Gap of an XYZ ferromagnet at its factorizing field on the rectangular lattice

Spins ½ sit on the rectangular lattice (each site has 2 horizontal bonds and 2 vertical bonds). H sums a term h over the bonds: P + (1/2)Q on horizontal bonds and (1/2)P + (1/4)Q on vertical bonds, where P projects on 2|↑↑⟩ − 3|↓↓⟩ and Q on the singlet. Bound the least nonzero level Δ in the limit of large tori.

All bounds are rounded outwards (lower ones down, upper ones up). The percentage width comes from the printed bounds.

In Pauli matrices, h = 3/8 − (37/104)XX′ + (11/104)YY′ + (1/8)ZZ′ − (5/52)(Z + Z′) on horizontal bonds and h = 3/16 − (37/208)XX′ + (11/208)YY′ + (1/16)ZZ′ − (5/104)(Z + Z′) on vertical bonds. The two uniform products of |↑⟩ ± (√6/3)|↓⟩ have zero energy, and overlap by 1/5 per site.

Upper bounds. Call one ground state's spin 0 and the orthogonal spin 1. Then h on horizontal bonds gives 01 the energy 37/52 and 11 the energy 1/13, with amplitude 11/52 for 01 ↔ 10 and −√6/13 for 01 ↔ 11; h on vertical bonds gives 01 the energy 37/104 and 11 the energy 1/26, with amplitude 11/104 for 01 ↔ 10 and −√6/26 for 01 ↔ 11. Waves of a few flips become orthogonal to both ground states on large tori. One flip spread evenly over all sites costs 2 × 12/13 + 2 × 6/13 = 36/13. The normalized uniform waves of one flip, two on horizontal bonds and two on vertical bonds have the matrix [[36/13,−2√6/13,−√6/13], [−2√6/13,38/13,0], [−√6/13,0,187/52]], whose lowest level gives Δ ≤ 2.45. The best one-flip Bloch wave found gives Δ ≤ 1.501. Allowing up to 5 moves away from one flip gains nothing in the first 4 digits.

Lower bounds come from H² ≥ γH. In H², products of disjoint bonds are ≥ 0, and adjacent ones obey {h,h′} ≥ −c(h + h′), with c set by the worse parity sector of three spins:
horizontal then horizontal, on ↓↑↑, ↑↓↑, ↑↑↓, ↓↓↓: h + h′ = [[29,−13,0,−24], [−13,26,−13,0], [0,−13,29,−24], [−24,0,−24,72]]/52, {h,h′} = [[416,−377,745,−1176], [−377,338,−377,624], [745,−377,416,−1176], [−1176,624,−1176,2592]]/2704, c = 0.2182 ≤ 0.219
horizontal then vertical, on ↓↑↑, ↑↓↑, ↑↑↓, ↓↓↓: h + h′ = [[42,−26,0,−24], [−26,39,−13,0], [0,−13,45,−48], [−24,0,−48,108]]/104, {h,h′} = [[416,−377,745,−1176], [−377,338,−377,624], [745,−377,416,−1176], [−1176,624,−1176,2592]]/5408, c = 0.1559 ≤ 0.156
vertical then vertical, on ↓↑↑, ↑↓↑, ↑↑↓, ↓↓↓: h + h′ = [[29,−13,0,−24], [−13,26,−13,0], [0,−13,29,−24], [−24,0,−24,72]]/104, {h,h′} = [[416,−377,745,−1176], [−377,338,−377,624], [745,−377,416,−1176], [−1176,624,−1176,2592]]/10816, c = 0.1091 ≤ 0.11
Also (1/2)h ≤ h² ≤ h on horizontal bonds and (1/4)h ≤ h² ≤ (1/2)h on vertical bonds. So the weakest bonds, the vertical ones, are left with γ = 1/4 − 4 × 0.156 − 2 × 0.11 ≈ −0.59, which proves nothing.

Knabe's argument squares the star of bonds at each site, which counts each adjacent pair once and each h² twice. The star of 4 has gap ≥ 0.334. Then the weakest bonds, the horizontal ones, are left with γ = 0.334 + 0.334 − 1 ≈ −0.33, which proves nothing.
The squares of bonds have gap (52 − 3√41)/52 ≥ 0.63. Square each instead, correct the count of h², and pay c for the adjacent pairs left over. Then the weakest bonds, the horizontal ones, are left with γ = 2 × 0.63 − 1 − 2 × 0.219 ≈ −0.18, which proves nothing.

A semidefinite program instead splits H² − γH, sharing out its nearby products and each P and Q among clusters so that every cluster's operator is ≥ 0:
clusters added | shapes so far | unknown weights | Δ ≥ | seconds
three connected sites | 3 | 8 | fails (≈ −0.37) | 0.02
a site with its neighbours and all their mutual bonds | 4 | 15 | 0.276 | 0.05
loops of 4 sites | 5 | 22 | 0.773 | 0.06
all connected sets of 4 | 13 | 76 | 0.773 | 0.1
all connected sets of 5 | 33 | 324 | 0.874 | 0.6
two loops with a common bond, up to 7 sites | 35 | 352 | 1.414 | 0.7
Without the products of disjoint bonds, the last row would give 0.280.

So 1.414 ≤ Δ ≤ 1.501, a width of 5.8% of the upper bound.